Slowest relaxation of a stirred mixture of 3 species

N particles react by
2A ⇌ 2C, k = 1 forward, 1 back
A + B ⇌ 2B, k = 3 forward, 1 back
A + B ⇌ B + C, k = 1 forward, 1 back
A + B ⇌ 2C, k = 1 forward, 3 back
A + C ⇌ 2C, k = 1 forward, 1 back
at rates k·nn′/N, or k·n(n − 1)/N for like reactants. Bound the master equation's least nonzero decay rate Δ, over all compositions, as N → ∞.

All bounds are rounded outwards (lower ones down, upper ones up). The percentage width comes from the printed bounds.

Write dp/dt = −Hp/N. Detailed balance holds at A:B:C = 1:3:1, so H is similar to a sum of positive terms hᵢⱼ, one for each pair of particles. Two particles: H = [[2,0,0,0,0,−2], [0,5,0,−2,−1,−6], [0,0,1,0,0,−2], [0,−3,0,2,0,0], [0,−1,0,0,1,0], [−2,−1,−1,0,0,10]] on AA,AB,AC,BB,BC,CC. So a pair term has norm at most 11.621.

Upper bounds. The fractions obey a′ = −2a² − 5ab − ac + b² + bc + 6c², b′ = 2ab − b² + 3c², c′ = 2a² + 3ab + ac − bc − 9c². Near an equilibrium, linear observables are eigenfunctions up to an error of order 1/√N, so each nonzero eigenvalue x of the linearized dynamics is at least Δ. Its matrix is minus the Jacobian. For example, by composition A:B:C,
1:3:1 has [[20,−2,−14], [−6,4,−6], [−14,−2,20]]/5, x(x − 2)(5x − 34) = 0, so Δ ≤ 2.

Lower bounds. H² sums products of pair terms that coincide (≥ 0), share one particle (T) or are disjoint (R ≥ 0). If T + tR ≥ κH for n particles and some fixed t, averaging over the n-subsets of N particles gives T + tR(n − 3)/(N − 3) ≥ κH(N − 2)/(n − 2). For large N the left side is at most H², so Δ ≥ κ/(n − 2). For n = 3, κ is the least generalized eigenvalue away from the zero mode. On the class of connected states on which H acts:
AAA,AAB,AAC,ABB,ABC,ACC,BBB,BBC,BCC,CCC: H = [[6,0,0,0,0,−2,0,0,0,0], [0,12,0,−2,−1,−6,0,0,−2,0], [0,0,4,0,0,−2,0,0,0,−6], [0,−6,0,12,0,0,−6,−2,−6,0], [0,−2,0,0,7,0,0,−2,−4,−18], [−6,−2,−2,0,0,12,0,0,0,−6], [0,0,0,−6,0,0,6,0,0,0], [0,0,0,−2,−3,0,0,4,0,0], [0,−2,0,−2,−2,0,0,0,12,0], [0,0,−2,0,−1,−2,0,0,0,30]], T = [[24,0,0,0,0,−12,0,0,0,12], [0,90,0,−34,−11,−54,12,6,−8,54], [0,0,18,0,4,−2,0,0,0,−120], [0,−102,0,122,15,18,−66,−20,−42,0], [0,−22,24,10,40,30,0,−8,−38,−396], [−36,−18,−2,2,5,66,0,0,4,−174], [0,36,0,−66,0,0,42,6,18,0], [0,18,0,−20,−12,0,6,12,12,0], [0,−8,0,−14,−19,12,6,4,52,18], [12,6,−40,0,−22,−58,0,0,2,606]], κ = 0.5263
So Δ ≥ 0.526.

Lower bounds on Δ as n grows. Knabe's version uses only the n-particle gap ε and the pair term's norm, and the other columns are κ/(n − 2):
n | largest matrix | gap ε of H ≥ | Knabe (ε − 11.621)/(n − 2) | t = 0 | t = 1 | t = 100 | seconds
3 | 10 | 2.329 | none | 0.526 | 0.526 | 0.526 | 0.02
4 | 15 | 4.248 | none | 0.790 | 0.960 | 1.926 | 0.02
5 | 21 | 6.364 | none | 0.907 | 1.18 | 1.968 | 0.02
7 | 36 | 10.68 | none | 1.03 | 1.45 | 1.986 | 0.02
10 | 66 | 16.92 | 0.662 | 1.11 | 1.64 | 1.9924 | 0.03
15 | 136 | 27.04 | 1.18 | 1.15 | 1.78 | 1.9957 | 0.09
25 | 351 | 47.11 | 1.543 | 1.18 | 1.87 | 1.9976 | 0.7

So 1.9976 ≤ Δ ≤ 2, a width of 0.12% of the upper bound. A worst state (uncertified) at n = 25, t = 100 has mean composition 20.4:59.2:20.4%, against 20:60:20% for the best equilibrium above.